A particle in a polyiamond of 31 triangles

·· ▼A ▲B ▼C ▲D ▼E ▲F ·· ··
▼G ▲H ▼I ▲J ▼K ▲L ▼M ▲N ▼O
▲P ▼Q ▲R ▼S ▲T ▼U ▲V ▼W ▲X
▼Y ▲Z ▼a ▲b ▼c ▲d ▼e ·· ··

These equilateral triangles of side 1 are joined along their common edges. Bound the lowest eigenvalue λ₁ of the continuum −∇² with hard walls. Is the uncorrected Crouzeix–Raviart level a lower bound?

Bounds are rounded outwards (lower ones down, upper ones up), and the tabulated levels μ are rounded down. Gaps and percentages come from the printed numbers.

The area is 31√3/4, so Faber–Krahn gives λ₁ ≥ 1.353. Along the three lattice directions, chord lengths ℓ are at most (5, 4, 4) in I, J, K, L, S, T and U; (4, 4, 4) in c; (5, 4, 3) in H, M, Q, R and V. Each chord costs at least π²/ℓ², |∇ψ|² is 2/3 of the three squared derivatives' sum, and no triangle, listed or not, has a smaller Σ1/ℓ² than the first, so λ₁ ≥ (2π²/3)(1/25 + 1/16 + 1/16) ≥ 1.085.

Crouzeix–Raviart functions are linear on each triangle and match only at edge midpoints. Their lowest level μ obeys μu = 16u − 4s, where s sums u over the other edges of an edge's two triangles. By Collatz–Wielandt, the largest s/u for any positive u on the 38 inner edges bounds μ from below:

edge | u | s | s/u ≤
AB | 24 | 32 + 55 = 87 | 3.625
BC | 32 | 24 + 55 + 38 = 117 | 3.657
BI | 55 | 24 + 32 + 61 + 84 = 201 | 3.655
CD | 38 | 32 + 35 + 70 = 137 | 3.606
DE | 35 | 38 + 70 + 20 = 128 | 3.658
DK | 70 | 38 + 35 + 93 + 88 = 254 | 3.629
EF | 20 | 35 + 38 = 73 | 3.650
FM | 38 | 20 + 71 + 47 = 138 | 3.632
GH | 31 | 61 + 52 = 113 | 3.646
HI | 61 | 55 + 31 + 52 + 84 = 222 | 3.640
HQ | 52 | 31 + 61 + 35 + 63 = 190 | 3.654
IJ | 84 | 55 + 61 + 93 + 97 = 306 | 3.643
JK | 93 | 70 + 84 + 97 + 88 = 339 | 3.646
JS | 97 | 84 + 93 + 85 + 93 = 355 | 3.660
KL | 88 | 70 + 93 + 71 + 87 = 321 | 3.648
LM | 71 | 38 + 88 + 87 + 47 = 260 | 3.662
LU | 87 | 88 + 71 + 88 + 71 = 318 | 3.656
MN | 47 | 38 + 71 + 24 + 39 = 172 | 3.660
NO | 24 | 47 + 39 = 86 | 3.584
NW | 39 | 47 + 24 + 47 + 24 = 142 | 3.642
PQ | 35 | 52 + 13 + 63 = 128 | 3.658
PY | 13 | 35 + 12 = 47 | 3.616
QR | 63 | 52 + 35 + 85 + 58 = 230 | 3.651
RS | 85 | 97 + 63 + 58 + 93 = 311 | 3.659
Ra | 58 | 63 + 85 + 29 + 35 = 212 | 3.656
ST | 93 | 97 + 85 + 88 + 70 = 340 | 3.656
TU | 88 | 87 + 93 + 70 + 71 = 321 | 3.648
Tc | 70 | 93 + 88 + 39 + 36 = 256 | 3.658
UV | 71 | 87 + 88 + 47 + 38 = 260 | 3.662
VW | 47 | 39 + 71 + 38 + 24 = 172 | 3.660
Ve | 38 | 71 + 47 + 21 = 139 | 3.658
WX | 24 | 39 + 47 = 86 | 3.584
YZ | 12 | 13 + 29 = 42 | 3.500
Za | 29 | 58 + 12 + 35 = 105 | 3.621
ab | 35 | 58 + 29 + 39 = 126 | 3.600
bc | 39 | 70 + 35 + 36 = 141 | 3.616
cd | 36 | 70 + 39 + 21 = 130 | 3.612
de | 21 | 38 + 36 = 74 | 3.524

So μ ≥ 16 − 4×260/71 = 96/71, from LM and UV. Liu's bound 1/λ₁ ≤ 1/μ + (0.1893h)² allows for what such functions miss on triangles of side h. With h = 1 it gives λ₁ ≥ 1.289. From above, take a continuous piecewise linear ψ with these values on the lattice with h = 1/2, where dots lie on the wall:

     ·   ·   ·   ·   ·   ·   ·
       ·   3   6   7   7   5   ·
 ·   ·   ·   8  12  14  12   7   ·   ·   ·
   ·   3   9  15  18  17  13   8   2   ·
     ·   8  15  19  20  17  12   6   ·
   ·   6  12  17  19  18  14   8   3   ·
 ·   3   7  12  14  14  12   7   ·   ·   ·
   ·   3   5   7   8   7   5   ·
     ·   ·   ·   ·   ·   ·   ·

With Σψ² = 5880 and Σψψ′ = 15917 over neighbouring pairs, λ₁ ≤ 32(17640 − 15917)/(17640 + 15917) ≤ 1.644. On finer meshes, the same two methods give:

h | edges | μ | lower | upper | gap/upper | time
1/2 | 169 | 1.501 | 1.481 | 1.632 | 9.3% | 10 ms
1/4 | 710 | 1.53439 | 1.5291 | 1.5788 | 3.1% | 30 ms
1/8 | 2908 | 1.54627 | 1.5449 | 1.5621 | 1.1% | 70 ms
1/16 | 11768 | 1.55065 | 1.55031 | 1.55654 | 0.40% | 0.8 s (also bounding λ₂ to λ₅)

Given λ₂ ≥ 3.51 from the last mesh, Lehmann–Goerisch with 2413 quartic functions narrows this to 1.553385 ≤ λ₁ ≤ 1.553407.

At h = 1, μ ≈ 1.407. With λ₁ ≈ 1.55340, and from h = 1 to 1/16, μ/λ₁ − 1 is −9.4%, −3.4%, −1.2%, −0.46% and −0.18%. So μ isn't seen to exceed λ₁ on these meshes, though only Liu's term guarantees a bound. That term accounts for 28% of the slack at h = 1/2 and 11% at 1/16.